Raising a lower bound with dressed operators: 8 electrons in 6 orbitals of the molecule N=C=CCl

The molecule C₂H₂ClN (SMILES N=C=CCl, with its heavy atoms numbered from the left). Bond lengths in Å: N–C2 1.21; C2–C3 1.30. We keep 8 electrons in 6 atom-centred combinations of RHF/6-31G orbitals, and freeze the other 30. They are 1 = sp(N), 2 = p(N), 3 = p(C2), 4 = p(Cl), 5 = p′(C2), 6 = p(C3).

Let a_p and b_p remove an up and a down electron from orbital p, and E_pq = a_p†a_q + b_p†b_q. Then H = Σ h_pq E_pq + ½ Σ (pq|rs) (E_pq E_rs − δ_qr E_ps) is defined by these rounded integrals, with h_pq = h_qp and (pq|rs) = (qp|rs) = (rs|pq). Any others are set to zero. That can drop small repulsion integrals, apart from their mean field, which we add to h. With that and the rounding, this H is only a model of the active space. Energies are in millihartree.
h11 = −2994, h22 = −2883, h33 = −2624, h44 = −2060, h55 = −2631, h66 = −2238, h12 = −6, h14 = −3, h15 = 125, h16 = 3, h23 = −138, h34 = 3, h36 = 1, h45 = 1, h46 = −78, h56 = −124
(11|11) = 797, (11|22) = 650, (11|33) = 329, (11|44) = 134, (11|55) = 338, (11|66) = 197, (22|22) = 723, (22|33) = 364, (22|44) = 140, (22|55) = 361, (22|66) = 210, (33|33) = 637, (33|44) = 193, (33|55) = 572, (33|66) = 332, (44|44) = 535, (44|55) = 187, (44|66) = 267, (55|55) = 641, (55|66) = 339, (66|66) = 613
(12|12) = 71, (13|13) = 2, (15|15) = 3, (23|23) = 6, (25|25) = 2, (35|35) = 33, (46|46) = 2, (56|56) = 5
(11|14) = 2, (11|15) = 7, (11|16) = −13, (11|23) = −18, (11|45) = 2, (11|46) = −2, (11|56) = −12, (22|14) = 2, (22|16) = −10, (22|23) = −16, (22|45) = 2, (22|46) = −2, (22|56) = −13, (33|15) = 9, (33|16) = −5, (33|23) = −10, (33|45) = 2, (33|46) = −2, (33|56) = −9, (44|12) = 3, (44|15) = 3, (44|23) = −3, (44|45) = 2, (55|14) = 2, (55|15) = 10, (55|16) = −4, (55|23) = −11, (55|45) = 2, (55|46) = −2, (55|56) = −8, (66|15) = 9, (66|16) = −7, (66|23) = −10, (66|46) = −3, (66|56) = −8
(12|13) = −5, (12|25) = −6, (12|35) = −2, (15|23) = −2

E₀ is the lowest energy of this finite-basis H for 8 electrons with total spin 0. ⟨H⟩ is linear in the moments γ_pq = ⟨E_pq⟩ and Γ(pq|rs) = ⟨E_pq E_rs⟩ − δ_qr γ_ps, the spin-free one- and two-electron reduced density matrices (RDMs). As H is real, we can take the state to be real, with γ_pq = γ_qp and Γ(pq|rs) = Γ(rs|pq) = Γ(qp|sr). Minimizing ⟨H⟩ over all values of the moments that meet a chosen set of necessary conditions is a semidefinite program, and gives a lower bound (the variational 2-RDM method, or bootstrap).

Our operators are the excitations E_pq, the triplet excitations M_pq = √6 b_p†a_q, the singlet pairs S_pq = b_q a_p + b_p a_q, the triplet pairs T_pq = √6 a_q a_p, the hole pairs S† and T†, and c_p = √2 a_p and c†. The square roots only clear fractions. Averaging a state over all directions of its spin leaves γ and Γ unchanged, so we always do so, for trial states too. Then γ and Γ determine the averages of our operators' products, through ⟨a_p†a_q⟩ = γ_pq/2, ⟨a_p†b_r†b_s a_q⟩ = [2Γ(pq|rs) + Γ(ps|rq)]/6 and ⟨a_p†a_r†a_s a_q⟩ = [Γ(pq|rs) − Γ(ps|rq)]/6, and the same with a and b exchanged.

The N-representability conditions that we impose are:
- Sum rules, two for the number of electrons and one for the total spin: Σ γ_pp = 8, Σ_r Γ(pq|rr) = 7γ_pq and Σ_r Γ(pr|rq) = −2γ_pq.
- The square O†O has ⟨O†O⟩ ≥ 0 for every real combination O of the operators in a chosen basis, so that their moment matrix ⟨A†B⟩ is positive semidefinite. It has a block for each type of operator, and the constant 1 counts as type E. Complete blocks give the P (S, T), Q (S†, T†) and G (E, M) conditions.

For a cubic operator O, the three-body terms cancel in the anticommutator {O†, O} = O†O + OO†, which we take as its square. So ⟨{O†, O}⟩ ≥ 0 is one more condition on the same moments (Erdahl). Cubic operators in the basis get blocks of their own, with entries ⟨{A†, B}⟩. The blocks Ec and Ma hold the products E_pq c_r (spin 1/2) and M_pq a_r (spin 3/2), and if complete they give the T2 condition. Sc and Ta hold S_pq c_r (spin 1/2) and T_pq a_r (spin 3/2), and give T1. Not all are independent, as S_pq c_r + S_qr c_p + S_rp c_q = 0.

This H is small enough to diagonalize, so we do that first. To make a trial state, we take the main kets of the exact lowest state, and optimize and round their amplitudes. This trial state, which we don't normalize, gives an upper bound. In its kets, pq creates the singlet pair a_p†b_q† + a_q†b_p†, and pp creates a_p†b_p†.
ψ = 500|11 23 44 56⟩ + 447|11 23 44 66⟩ + 412|11 22 44 56⟩ + 359|11 22 44 66⟩ + 285|11 33 44 56⟩ + 275|11 33 44 66⟩ + 260|11 23 44 55⟩ + 234|11 22 44 55⟩ + 233|16 22 44 55⟩ − 219|15 22 44 66⟩ − 184|15 23 44 66⟩ + 180|16 23 44 55⟩ + 143|11 33 44 55⟩ − 95|11 23 45 66⟩ − 83|11 22 45 66⟩ − 74|15 33 44 66⟩ + 71|22 44 55 66⟩ + 70|16 33 44 55⟩ + 54|11 23 46 55⟩ + 52|11 22 46 55⟩ − 51|11 33 45 66⟩ − 44|14 22 55 66⟩ + 40|23 44 55 66⟩ − 31|14 23 55 66⟩ + 28|11 33 46 55⟩ − 24|22 33 44 66⟩ + 23|11 26 35 44⟩ − 22|22 33 44 56⟩ − 15|12 35 44 66⟩ + 13|33 44 55 66⟩ − 12|14 33 55 66⟩ − 11|22 33 44 55⟩ − 10|11 44 55 66⟩ − 7|11 22 33 44⟩ + 7|11 22 55 66⟩ + 7|11 23 55 66⟩ + 7|12 36 44 55⟩ − 7|16 22 33 44⟩ − 5|11 24 35 66⟩ + 4|11 33 55 66⟩ + 4|22 33 45 66⟩
Its energy is U ≈ −12570.063, and its correlation energy, counted from the determinant of its most occupied natural orbitals, is 60. The orbitals hold 1.82, 1.17, 0.84, 1.97, 0.96 and 1.25 electrons, each rounded separately. By the gap we mean U minus the lower bound, and by a gain or loss a rise or fall of the lower bound. We also use E₀ to judge our progress and decide when to stop.

We start with every linear and quadratic operator in the basis. The bound is then −12571.860.

The solver's cost grows with the size of the moment matrix, so here we add dressed operators: fixed combinations of up to 5 terms, each of which takes only one row. To find candidates, we take the matrix that each cubic block would have if it were complete, as 1 − θ times its value at the minimizer plus θ times its value in ψ. We search it for small submatrices with a negative eigenvalue, and round the lowest eigenvectors of the most promising. There are three ways to use each: imposing only its own square, adding it to the basis as one operator, so that it can mix with the others in its block, and adding each of its terms separately. Each way includes the one before. At each step we try each candidate as one operator, and keep the one that gains most. Afterwards we compare the three ways for the winner and a random sample of the others. Choices are made before rounding, and ties or very near ties are broken arbitrarily. Gains, losses and computed bounds follow from the rounded gaps, so a very small gain or loss shows as zero. Moments, matrix entries, weights and other diagnostics are each rounded from unrounded values, so they can disagree in the last digits, or show as zero when small. Numbers are computed in floating point unless they are called proved. Proved bounds are rounded outwards, and the windows between them come from the printed numbers, as do percentages. By the minimizer we mean the optimal moments, taken near their analytic centre if they aren't unique.

If a square averages to −v at the minimizer, forcing it up to zero should raise the bound by about kv²/2, where k is its stiffness. A new operator often gains more than that, since it allows other squares too. One extra solve gives the stiffness of every square: 1/k = gᵀ(∇²Φ)⁻¹g, where g is the gradient of that average with respect to the independent moments, and Φ = −μ Σ log det is the interior-point solver's barrier, summed over the blocks and scalar inequalities, at the central path's point with μ = gap/200.

Step 1. The gap is 1.797. We try 10 candidates, and show 4.
The off-diagonal moments that lower the minimizer's energy most, relative to ψ, are Γ(35|53) = −0.437 (−0.410 in ψ; coefficient 33 in ⟨H⟩, counting every term with this moment), γ15 = −0.4142 (−0.4125 in ψ; coefficient 250 in ⟨H⟩) and Γ(12|12) = −0.021 (−0.015 in ψ; coefficient 71 in ⟨H⟩).
The minimizer has Γ(33|33) = 0.2000 (0.2032 in ψ). For A = S33c2 and B = S11c3,
⟨{A†, A}⟩ = 8 − 4γ22 − 8γ33 + 4Γ(22|33) + 4Γ(33|33) = 0.0021
⟨{A†, B}⟩ = −4Γ(12|13) = −0.140, ⟨{B†, B}⟩ = 8 − 8γ11 − 4γ33 + 4Γ(11|11) + 4Γ(11|33) = 2.92
So O = A + 0.05B has ⟨{O†, O}⟩ = −0.0046, against 0.0028 in ψ.
θ | O | ⟨{O†, O}⟩ | in ψ | k | kv²/2 | gain from its square | as one operator | as separate terms
0.7 | M22a3 + 0.11 M63a6 + 0.1 M63a5 + 0.06 M52a6 + 0.06 M53a6 | −0.0044 | 0.0012 | 8900 | 0.086 | 0.101 | 0.101 | 0.126
0 | M22a3 − 0.06 M53a5 | −0.0035 | 0.0029 | 10000 | 0.061 | 0.085 | 0.085 | 0.087
0 | M22a3 + 0.16 M63a6 + 0.1 M63a5 + 0.08 M52a6 + 0.08 M53a6 | −0.0049 | 0.0046 | 5900 | 0.071 | 0.085 | 0.085 | 0.126
0 | S33c2 + 0.05 S11c3 | −0.0046 | 0.0028 | 2200 | 0.023 | 0.025 | 0.025 | 0.026
We keep M22a3 + 0.11 M63a6 + 0.1 M63a5 + 0.06 M52a6 + 0.06 M53a6.

The dual solution is a certificate: it writes ⟨H⟩ as the bound plus nonnegative terms, such as weighted squares. A term's slack is its value in ψ, so the slacks add up to the gap and show where the bound, or ψ, falls short. In a tight certificate, an operator's square can therefore have a large weight only if the operator nearly annihilates ψ. A certificate's split into squares isn't unique, so squares that we quote in different places can come from different splits.

Step 2. The gap is 1.696. We try 10 candidates, and show 5.
Terms with most slack, taking at most one from each block: the square of E22 − 0.51 E23 + 0.49 E11 − 1.05 + … with weight 208 has 0.43; the square of T23† + 0.94 T15† − 0.53 T16† + 0.44 T56† + … with weight 12 has 0.17.
The minimizer has Γ(36|63) = −0.475 (−0.497 in ψ; coefficient 0 in ⟨H⟩) and γ16 = 0.3396 (0.3371 in ψ; coefficient 6 in ⟨H⟩). For A = M62a3, B = M12a3, C = M22a5 and D = M23a6,
⟨{A†, A}⟩ = 3γ66 + Γ(22|33) − 2Γ(22|66) − Γ(23|32) − Γ(26|62) − 2Γ(33|66) − Γ(36|63) = 0.0021
⟨{A†, B}⟩ = 3γ16 − Γ(12|26) − Γ(13|36) − 2Γ(16|22) − 2Γ(16|33) = 0.0047, ⟨{B†, B}⟩ = 3γ11 − 2Γ(11|22) − 2Γ(11|33) − Γ(12|21) − Γ(13|31) + Γ(22|33) − Γ(23|32) = 0.0061
⟨{A†, C}⟩ = −Γ(25|36) − 2Γ(26|35) = −0.034, ⟨{B†, C}⟩ = −2Γ(12|53) − Γ(13|52) = 0.016, ⟨{C†, C}⟩ = 3γ22 − 3Γ(22|22) − Γ(22|55) − 2Γ(25|52) = 1.80
⟨{A†, D}⟩ = 3Γ(26|26) = −0.018, ⟨{B†, D}⟩ = 3Γ(12|62) = −0.013, ⟨{C†, D}⟩ = Γ(23|56) − Γ(26|53) = 1.18, ⟨{D†, D}⟩ = 3γ22 − 2Γ(22|33) − 2Γ(22|66) − Γ(23|32) − Γ(26|62) + Γ(33|66) − Γ(36|63) = 0.96
So O = A − 0.9B + 0.1C − 0.1D has ⟨{O†, O}⟩ = −0.0058, against 0.0043 in ψ.
θ | O | ⟨{O†, O}⟩ | in ψ | k | kv²/2 | gain from its square | as one operator | as separate terms
0 | E53c2 − 0.72 E52c3 + 0.7 E62c3 − 0.5 E63c2 + 0.24 E63c3 | −0.0051 | 0.018 | 970 | 0.013 | 0.014 | 0.014 | 0.018
0 | M52a3 − 0.7 M62a3 − 0.1 M21a3 − 0.1 M31a2 + 0.1 M42a3 | −0.0051 | 0.0034 | 1500 | 0.020 | 0.020 | 0.020 | 0.022
0 | M62a3 − 0.9 M12a3 + 0.1 M22a5 − 0.1 M23a6 | −0.0058 | 0.0043 | 1700 | 0.029 | 0.031 | 0.031 | 0.035
0 | M22a3 − 0.1 M62a5 + 0.08 M63a6 − 0.07 M53a5 − 0.05 M51a3 | −0.0024 | 0.0038 | 10000 | 0.029 | 0.027 | 0.061 | 0.069
0.7 | S33c2 + 0.1 S11c3 − 0.05 S11c2 + 0.03 S22c3 + 0.02 S56c3 | −0.0047 | 0.00081 | 2000 | 0.022 | 0.018 | 0.018 | 0.020
We keep M22a3 − 0.1 M62a5 + 0.08 M63a6 − 0.07 M53a5 − 0.05 M51a3.

Step 3. The gap is 1.635. We try 9 candidates, and show 5.
The minimizer has Γ(33|56) = 0.710 (0.716 in ψ; coefficient −18 in ⟨H⟩) and Γ(36|63) = −0.484 (−0.497 in ψ; coefficient 0 in ⟨H⟩). For A = M62a3, B = M52a3, C = M12a3 and D = M42a3,
⟨{A†, A}⟩ = 3γ66 + Γ(22|33) − 2Γ(22|66) − Γ(23|32) − Γ(26|62) − 2Γ(33|66) − Γ(36|63) = 0.0030
⟨{A†, B}⟩ = 3γ56 − 2Γ(22|56) − Γ(25|62) − 2Γ(33|56) − Γ(35|63) = 0.0030, ⟨{B†, B}⟩ = 3γ55 + Γ(22|33) − 2Γ(22|55) − Γ(23|32) − Γ(25|52) − 2Γ(33|55) − Γ(35|53) = 0.0018
⟨{A†, C}⟩ = 3γ16 − Γ(12|26) − Γ(13|36) − 2Γ(16|22) − 2Γ(16|33) = 0.0045, ⟨{B†, C}⟩ = 3γ15 − Γ(12|25) − Γ(13|35) − 2Γ(15|22) − 2Γ(15|33) = 0.0001, ⟨{C†, C}⟩ = 3γ11 − 2Γ(11|22) − 2Γ(11|33) − Γ(12|21) − Γ(13|31) + Γ(22|33) − Γ(23|32) = 0.0056
⟨{A†, D}⟩ = 3γ46 − 2Γ(22|46) − Γ(24|62) − 2Γ(33|46) − Γ(34|63) = −0.0003, ⟨{B†, D}⟩ = 3γ45 − 2Γ(22|45) − Γ(24|52) − 2Γ(33|45) − Γ(34|53) = −0.0005, ⟨{C†, D}⟩ = 3γ14 − Γ(12|24) − Γ(13|34) − 2Γ(14|22) − 2Γ(14|33) = −0.0006, ⟨{D†, D}⟩ = 3γ44 + Γ(22|33) − 2Γ(22|44) − Γ(23|32) − Γ(24|42) − 2Γ(33|44) − Γ(34|43) = 0
So O = A − 0.8B − 0.6C − 0.3D has ⟨{O†, O}⟩ = −0.0042, against 0.0080 in ψ.
θ | O | ⟨{O†, O}⟩ | in ψ | k | kv²/2 | gain from its square | as one operator | as separate terms
0 | M62a3 − 0.8 M52a3 − 0.6 M12a3 − 0.3 M42a3 | −0.0042 | 0.0080 | 1100 | 0.010 | 0.012 | 0.013 | 0.013
0 | M61a5 + 0.6 M11a5 + 0.4 M51a5 − 0.2 M11a6 | −0.0048 | 0.0064 | 2500 | 0.029 | 0.030 | 0.030 | 0.053
0 | M61a5 + 0.6 M11a5 + 0.42 M51a5 + 0.3 M55a6 + 0.06 M54a5 | −0.0062 | 0.0054 | 2600 | 0.050 | 0.055 | 0.055 | 0.063
0 | S33c2 + 0.2 S15c3 + 0.2 S55c2 − 0.1 S66c2 + 0.08 S11c3 | −0.0037 | 0.0073 | 1400 | 0.010 | 0.008 | 0.008 | 0.009
0.7 | S33c2 + 0.1 S22c3 + 0.09 S11c3 − 0.048 S11c2 + 0.022 S56c3 | −0.0012 | 0.00044 | 1900 | 0.001 | 0.001 | 0.001 | 0.005
We keep M61a5 + 0.6 M11a5 + 0.42 M51a5 + 0.3 M55a6 + 0.06 M54a5. To see why M61a5 and M51a5 go together, note that M61a5|11 23 44 55⟩ = −M51a5|11 23 44 56⟩. These kets have amplitudes 260 and 500 in ψ, so they cancel in M61a5 + 0.52 M51a5. Its square averages to 0.0062 in ψ, against 0.47 for M61a5 alone.

Step 4. The gap is 1.580. We try 11 candidates, and show 4.
The minimizer has Γ(33|33) = 0.2007 (0.2032 in ψ). For A = S33c2, B = S22c3, C = S11c3 and D = S55c2,
⟨{A†, A}⟩ = 8 − 4γ22 − 8γ33 + 4Γ(22|33) + 4Γ(33|33) = 0.0041
⟨{A†, B}⟩ = 4γ23 − 4Γ(22|23) − 4Γ(23|33) = 0.0003, ⟨{B†, B}⟩ = 8 − 8γ22 − 4γ33 + 4Γ(22|22) + 4Γ(22|33) = 0.006
⟨{A†, C}⟩ = −4Γ(12|13) = −0.126, ⟨{B†, C}⟩ = 4Γ(12|12) = −0.075, ⟨{C†, C}⟩ = 8 − 8γ11 − 4γ33 + 4Γ(11|11) + 4Γ(11|33) = 2.92
⟨{A†, D}⟩ = 4Γ(35|35) = −0.044, ⟨{B†, D}⟩ = −4Γ(25|35) = −0.01, ⟨{C†, D}⟩ = 0, ⟨{D†, D}⟩ = 8 − 4γ22 − 8γ55 + 4Γ(22|55) + 4Γ(55|55) = 1.65
So O = A + 0.4B + 0.05C + 0.03D has ⟨{O†, O}⟩ = −0.0044, against 0.0011 in ψ.
θ | O | ⟨{O†, O}⟩ | in ψ | k | kv²/2 | gain from its square | as one operator | as separate terms
0 | M62a3 − 0.8 M12a3 + 0.1 M22a5 − 0.1 M23a6 | −0.0032 | 0.0039 | 2600 | 0.013 | 0.016 | 0.064 | 0.092
0 | M52a3 − 0.4 M31a2 − 0.33 M21a2 − 0.15 M32a5 − 0.11 M22a5 | −0.0035 | 0.0026 | 1700 | 0.010 | 0.008 | 0.011 | 0.047
0 | S33c2 + 0.4 S22c3 + 0.05 S11c3 | −0.0030 | 0.0012 | 1400 | 0.006 | 0.006 | 0.006 | 0.007
0 | S33c2 + 0.4 S22c3 + 0.05 S11c3 + 0.03 S55c2 | −0.0044 | 0.0011 | 1600 | 0.015 | 0.016 | 0.016 | 0.017
We keep M62a3 − 0.8 M12a3 + 0.1 M22a5 − 0.1 M23a6.

Step 5. The gap is 1.516. We try 10 candidates, and show 4.
The minimizer has Γ(33|33) = 0.2010 (0.2032 in ψ). For A = S33c2, B = S22c3 and C = S11c3,
⟨{A†, A}⟩ = 8 − 4γ22 − 8γ33 + 4Γ(22|33) + 4Γ(33|33) = 0.0058
⟨{A†, B}⟩ = 4γ23 − 4Γ(22|23) − 4Γ(23|33) = 0.0001, ⟨{B†, B}⟩ = 8 − 8γ22 − 4γ33 + 4Γ(22|22) + 4Γ(22|33) = 0.0076
⟨{A†, C}⟩ = −4Γ(12|13) = −0.130, ⟨{B†, C}⟩ = 4Γ(12|12) = −0.076, ⟨{C†, C}⟩ = 8 − 8γ11 − 4γ33 + 4Γ(11|11) + 4Γ(11|33) = 2.92
So O = A + 0.5B + 0.06C has ⟨{O†, O}⟩ = −0.0018, against 0.0017 in ψ.
θ | O | ⟨{O†, O}⟩ | in ψ | k | kv²/2 | gain from its square | as one operator | as separate terms
0 | M12a3 − M61a5 − 0.54 M51a5 − 0.1 M21a2 − 0.03 M22a5 | −0.0048 | 0.0070 | 2600 | 0.030 | 0.030 | 0.068 | 0.083
0 | S33c2 + 0.5 S22c3 + 0.06 S11c3 | −0.0018 | 0.0017 | 1000 | 0.002 | 0.003 | 0.003 | 0.003
0.7 | S33c2 + 0.2 S22c3 + 0.08 S11c3 − 0.033 S11c2 + 0.02 S55c2 | −0.0027 | 0.00057 | 2100 | 0.008 | 0.010 | 0.010 | 0.013
0 | S33c2 + 0.4 S22c3 + 0.06 S11c3 + 0.03 S55c2 | −0.0029 | 0.0018 | 1500 | 0.006 | 0.008 | 0.008 | 0.009
We keep M12a3 − M61a5 − 0.54 M51a5 − 0.1 M21a2 − 0.03 M22a5.

Step 6. The gap is 1.448. We try 7 candidates, and show 5.
The minimizer has Γ(33|33) = 0.2010 (0.2032 in ψ). For A = S33c2, B = S22c3, C = S11c3 and D = S56c3,
⟨{A†, A}⟩ = 8 − 4γ22 − 8γ33 + 4Γ(22|33) + 4Γ(33|33) = 0.0058
⟨{A†, B}⟩ = 4γ23 − 4Γ(22|23) − 4Γ(23|33) = 0.0003, ⟨{B†, B}⟩ = 8 − 8γ22 − 4γ33 + 4Γ(22|22) + 4Γ(22|33) = 0.008
⟨{A†, C}⟩ = −4Γ(12|13) = −0.126, ⟨{B†, C}⟩ = 4Γ(12|12) = −0.076, ⟨{C†, C}⟩ = 8 − 8γ11 − 4γ33 + 4Γ(11|11) + 4Γ(11|33) = 2.92
⟨{A†, D}⟩ = −2Γ(25|36) − 2Γ(26|35) = −0.044, ⟨{B†, D}⟩ = 4Γ(25|26) = 0.01, ⟨{C†, D}⟩ = 4Γ(15|16) = −0.17, ⟨{D†, D}⟩ = 4 − 2γ33 − 2γ55 − 2γ66 + Γ(33|55) + Γ(33|66) + 2Γ(55|66) + 2Γ(56|65) = 2.19
So O = A + 0.4B + 0.05C + 0.02D has ⟨{O†, O}⟩ = −0.0021, against 0.00082 in ψ.
θ | O | ⟨{O†, O}⟩ | in ψ | k | kv²/2 | gain from its square | as one operator | as separate terms
0 | M52a3 − 0.4 M31a2 − 0.36 M21a2 − 0.16 M32a5 − 0.13 M22a5 | −0.0025 | 0.0019 | 1700 | 0.005 | 0.004 | 0.024 | 0.044
0 | S33c2 + 0.4 S22c3 + 0.05 S11c3 + 0.02 S56c3 | −0.0021 | 0.00082 | 1400 | 0.003 | 0.004 | 0.004 | 0.004
0 | S33c2 + 0.4 S22c3 + 0.06 S11c3 + 0.05 S15c3 + 0.05 S55c2 | −0.0029 | 0.0022 | 1600 | 0.007 | 0.007 | 0.007 | 0.007
0.7 | S33c2 + 0.1 S22c3 + 0.09 S11c3 − 0.044 S11c2 + 0.02 S56c3 | −0.0024 | 0.00052 | 2200 | 0.006 | 0.006 | 0.006 | 0.007
0 | S33c2 + 0.05 S11c3 + 0.04 S15c2 + 0.04 S55c2 − 0.02 S66c2 | −0.0012 | 0.0024 | 2600 | 0.002 | 0.002 | 0.002 | 0.003
We keep M52a3 − 0.4 M31a2 − 0.36 M21a2 − 0.16 M32a5 − 0.13 M22a5. Note that M31a2|11 22 44 56⟩ = −M21a2|11 23 44 56⟩. These kets have amplitudes 412 and 500 in ψ, so they cancel in M31a2 + 0.82 M21a2. Its square averages to 0.24 in ψ, against 1.4 for M31a2 alone.

Step 7. The gap is 1.424. We try 5 candidates.
Slack in each block or other part of the certificate, leaving out any that rounds to zero: E 0.62, M 0.16, S 0.08, S† 0.17, T† 0.22, Ma 0.17.
The minimizer has Γ(15|51) = −0.696 (−0.701 in ψ; coefficient 3 in ⟨H⟩) and Γ(16|61) = −0.978 (−0.983 in ψ; coefficient 0 in ⟨H⟩). For A = M15a6, B = M11a5, C = M14a5 and D = M23a6,
⟨{A†, A}⟩ = 3γ11 − 2Γ(11|55) − 2Γ(11|66) − Γ(15|51) − Γ(16|61) + Γ(55|66) − Γ(56|65) = 0.02145
⟨{A†, B}⟩ = 3Γ(11|16) + Γ(15|56) − Γ(16|55) = −0.05671, ⟨{B†, B}⟩ = 3γ11 − 3Γ(11|11) − Γ(11|55) − 2Γ(15|51) = 0.2699
⟨{A†, C}⟩ = 2Γ(11|46) + Γ(14|61) + Γ(45|56) − Γ(46|55) = −0.04651, ⟨{B†, C}⟩ = −3Γ(11|14) + Γ(14|55) − Γ(15|54) = −0.0101, ⟨{C†, C}⟩ = 3γ11 − 2Γ(11|44) − 2Γ(11|55) − Γ(14|41) − Γ(15|51) + Γ(44|55) − Γ(45|54) = 0.2739
⟨{A†, D}⟩ = −2Γ(12|35) − Γ(15|32) = 0.0350, ⟨{B†, D}⟩ = 0, ⟨{C†, D}⟩ = 0, ⟨{D†, D}⟩ = 3γ22 − 2Γ(22|33) − 2Γ(22|66) − Γ(23|32) − Γ(26|62) + Γ(33|66) − Γ(36|63) = 0.96
So O = A + 0.22B + 0.18C − 0.04D has ⟨{O†, O}⟩ = −0.00037, against 0.0026 in ψ.
θ | O | ⟨{O†, O}⟩ | in ψ | k | kv²/2 | gain from its square | as one operator | as separate terms
0 | M15a6 + 0.2 M11a5 + 0.18 M14a5 − 0.07 M23a6 − 0.03 M32a6 | −0.00062 | 0.0032 | 7700 | 0.001 | 0.001 | 0.027 | 0.033
0 | M32a3 − 0.1 M52a5 − 0.1 M63a5 − 0.04 M63a6 − 0.02 M13a6 | −0.00068 | 0.00080 | 3100 | 0.001 | 0.000 | 0.002 | 0.018
0 | M15a6 + 0.22 M11a5 + 0.18 M14a5 − 0.04 M23a6 | −0.00037 | 0.0026 | 7500 | 0.001 | 0.000 | 0.026 | 0.031
0 | S33c2 + 0.6 S22c3 + 0.07 S11c3 + 0.05 S15c3 + 0.05 S55c2 | −0.0010 | 0.0025 | 1100 | 0.001 | 0.000 | 0.000 | 0.000
0 | S13c2 − 0.5 S35c2 + 0.37 S22c1 + 0.28 S33c1 − 0.27 S22c5 | −0.00069 | 0.0021 | 2400 | 0.001 | 0.000 | 0.000 | 0.000
We keep M15a6 + 0.2 M11a5 + 0.18 M14a5 − 0.07 M23a6 − 0.03 M32a6. Note that M15a6|22 44 55 66⟩ = −M11a5|16 22 44 55⟩. These kets have amplitudes 71 and 233 in ψ, so they cancel in M15a6 + 0.3 M11a5. Its square averages to 0.013 in ψ, against 0.028 for M15a6 alone.

Step 8. The gap is 1.397. We try 3 candidates.
The minimizer has Γ(33|33) = 0.2014 (0.2032 in ψ). For A = S33c2, B = S22c3, C = S11c3 and D = S55c2,
⟨{A†, A}⟩ = 8 − 4γ22 − 8γ33 + 4Γ(22|33) + 4Γ(33|33) = 0.00740
⟨{A†, B}⟩ = 4γ23 − 4Γ(22|23) − 4Γ(23|33) = −0.00075, ⟨{B†, B}⟩ = 8 − 8γ22 − 4γ33 + 4Γ(22|22) + 4Γ(22|33) = 0.0075
⟨{A†, C}⟩ = −4Γ(12|13) = −0.1196, ⟨{B†, C}⟩ = 4Γ(12|12) = −0.072, ⟨{C†, C}⟩ = 8 − 8γ11 − 4γ33 + 4Γ(11|11) + 4Γ(11|33) = 2.92
⟨{A†, D}⟩ = 4Γ(35|35) = −0.041, ⟨{B†, D}⟩ = −4Γ(25|35) = −0.007, ⟨{C†, D}⟩ = 0, ⟨{D†, D}⟩ = 8 − 4γ22 − 8γ55 + 4Γ(22|55) + 4Γ(55|55) = 1.66
So O = A + 0.6B + 0.06C + 0.03D has ⟨{O†, O}⟩ = −0.0010, against 0.0014 in ψ.
θ | O | ⟨{O†, O}⟩ | in ψ | k | kv²/2 | gain from its square | as one operator | as separate terms
0 | M11a6 − 0.92 M11a5 − 0.37 M51a6 + 0.3 M51a5 + 0.02 M32a6 | −0.00011 | 0.0041 | 2200 | <0.001 | 0.000 | 0.052 | 0.070
0 | S33c2 + 0.6 S22c3 + 0.06 S11c3 + 0.05 S55c2 + 0.04 S15c3 | −0.0016 | 0.0018 | 1400 | 0.002 | 0.003 | 0.003 | 0.003
0 | S33c2 + 0.6 S22c3 + 0.06 S11c3 + 0.03 S55c2 | −0.0010 | 0.0014 | 1300 | 0.001 | 0.001 | 0.001 | 0.001
We keep M11a6 − 0.92 M11a5 − 0.37 M51a6 + 0.3 M51a5 + 0.02 M32a6. Note that M11a5|16 23 44 55⟩ = M51a5|11 23 44 56⟩. These kets have amplitudes 180 and 500 in ψ, so they cancel in M11a5 − 0.36 M51a5. Its square averages to 0.020 in ψ, against 0.27 for M11a5 alone.

With 8 dressed operators, the bound is −12571.408 and the gap is 1.345. We stop here, because our limited search finds no candidate that gains much, though a wider one might. The operators' squares alone would leave a gap of 1.535, and their separate terms (26 operators) would leave 1.160.
For comparison, a greedy search with up to 8 plain operators, which also adds many operators at once and prunes them, picks these, with the gap after each: M12a3, M21a2, M51a4, M51a5, M51a6 and M61a5 → 1.538; M52a3 → 1.474; M21a3 → 1.443.

Completing every cubic block would leave a gap of 0.070.

The sum-of-squares certificate for the conditions that we chose, rounded to rational numbers and verified in exact arithmetic, proves E₀ ≥ −12571.409. These are some of its main squares:
weight | operator | slack
218 | E22 − 0.51 E23 + 0.47 E11 − 1.23 + … | 0.38
92 | S66† + 0.37 S56† + 0.2 S16† − 0.08 S55† + … | 0.01
88 | T12† + 0.46 T25† − 0.13 T26† + 0.1 T35† + … | 0.06
64 | T13† − 0.27 T25† + 0.24 T35† + 0.16 T36† + … | 0.10
62 | E55 + 0.55 E33 + 0.5 E65 − 1.11 + … | 0.08
23 | M56 + 0.65 M66 − 0.53 M55 + 0.33 M41 + … | 0.04
The operator E22 − 1.2 E23 takes an electron from the antibonding combination of p(N) and p(C2), φ2 − 1.2φ3 (where φ_p is orbital p), which holds only 0.06 electrons. So its square averages to only 0.22 in ψ, against 1.7 for E22 alone.

With the trial state, we have proved −12571.409 ≤ E₀ ≤ −12570.062, a window of 1.347, or 2.2% of ψ's correlation energy. Our earlier diagonalization gave E₀ ≈ −12570.100, so the lower bound is off by 1.309 and the upper by 0.038.